Spectral gap of a quantum graph with ten vertices and 16 wires

The wires are AB, EH, FH of length 1; AD, BC, BG, CE, CJ, DF, DG, FI, HI of length 2; AE, AI, BD, FG of length 3. The Hamiltonian is −d²/dx², with ψ continuous and outgoing slopes that add up to zero at each vertex, so λ₁ = 0. Bound the gap λ₂. How far does it rise when two vertices are merged?

Bounds are rounded outwards (lower ones down, upper ones up). Percentages and ratios come from the printed bounds.

Cutting CJ disconnects the graph, so rearrangement compares it only with an interval of the same length 33 (Nicaise): λ₂ ≥ π²/1089 ≥ 0.00906.

From above, take ψ linear on each wire, with A = 0, B = 1, C = 7, D = −2, E = 2, F = −3, G = −2, H = −1, I = −3, J = 11.

wire | ℓ | ∫ψ′² | ∫ψ | ∫ψ²
AB | 1 | 1 | 1/2 | 1/3
AD | 2 | 2 | −2 | 8/3
AE | 3 | 4/3 | 3 | 4
AI | 3 | 3 | −9/2 | 9
BC | 2 | 18 | 8 | 38
BD | 3 | 3 | −3/2 | 3
BG | 2 | 9/2 | −1 | 2
CE | 2 | 25/2 | 9 | 134/3
CJ | 2 | 8 | 18 | 494/3
DF | 2 | 1/2 | −5 | 38/3
DG | 2 | 0 | −4 | 8
EH | 1 | 9 | 1/2 | 1
FG | 3 | 1/3 | −15/2 | 19
FH | 1 | 4 | −2 | 13/3
FI | 2 | 0 | −6 | 18
HI | 2 | 2 | −4 | 26/3
all | 33 | 415/6 | 3/2 | 340

With its mean removed, λ₂ ≤ (415/6)/(340 − (3/2)²/33) = 9130/44871 ≤ 0.2035.

On all such functions, ∫ψ′² − 0.18∫ψ² has the diagonal (1.627, 1.853, 1.14, 1.293, 1.473, 1.853, 0.9133, 2.26, 0.9133, 0.38) and the off-diagonals −1.03 for ℓ = 1, −0.56 for ℓ = 2 and −0.4233 for ℓ = 3. Of its pivots 1.63, 1.20, 0.879, 0.447, −0.041, 15.0, 10.7, 1.50, 0.812, 0.056, one is negative, so these functions' gap exceeds 0.18. The rest of a general ψ vanishes at the vertices, adds its energy without a cross term, and costs at least π²/9. By Cauchy–Schwarz, 1/λ₂ ≤ 1/0.18 + 9/π², so λ₂ ≥ 0.1546. Dividing the wires into equal elements, the same two arguments give:

length | nodes | lower | upper | width/upper | time
1 | 27 | 0.1872 | 0.1910 | 2.0% | 3 ms
1/2 | 60 | 0.18777 | 0.18868 | 0.48% | 5 ms
1/4 | 126 | 0.18790 | 0.18813 | 0.12% | 10 ms
1/8 | 258 | 0.187930 | 0.187987 | 0.030% | 80 ms

On a wire of length ℓ, a solution of energy k² is fixed by its end values, which allows an exact count. The number of levels below k² is Σ⌊kℓ/π⌋ plus the number of negative Gaussian pivots of the vertex matrix with diagonal Σ cot kℓ and off-diagonals −1/sin kℓ.

Here every kℓ is below π, so only the pivots count.

k | pivots, A to J | count
0.43352 | 3.56, 2.54, 1.87, 0.380, −7.07, 4.97, 7.55, 3.13, 1.49, 5.3×10⁻⁶ | 1
0.43353 | 3.56, 2.54, 1.87, 0.380, −7.08, 4.97, 7.55, 3.13, 1.49, −5.8×10⁻⁵ | 2

The count alone gives 0.1879395 ≤ λ₂ ≤ 0.1879483, and its lower bound is 21 times the first one.

Merging is one constraint, so the new gap lies between λ₂ and λ₃. The same count gives λ₃ ≤ 0.2600, and is repeated for eight of the 45 pairs, starting where the trial ψ differs most.

merged | trial ψ at its vertices | new λ₂ ≥ | new λ₂ ≤ | change of midpoint
F with J | −3, 11 | 0.25653 | 0.25654 | +36%
B with J | 1, 11 | 0.24618 | 0.24619 | +31%
C with H | 7, −1 | 0.23801 | 0.23802 | +27%
B with F | 1, −3 | 0.19879 | 0.19880 | +5.8%
A with I | 0, −3 | 0.19178 | 0.19180 | +2.0%
A with G | 0, −2 | 0.19203 | 0.19204 | +2.2%
B with E | 1, 2 | 0.18973 | 0.18974 | +0.95%
G with I | −2, −3 | 0.18795 | 0.18796 | +0.006%

Among these, the largest rise is 36%, for F with J.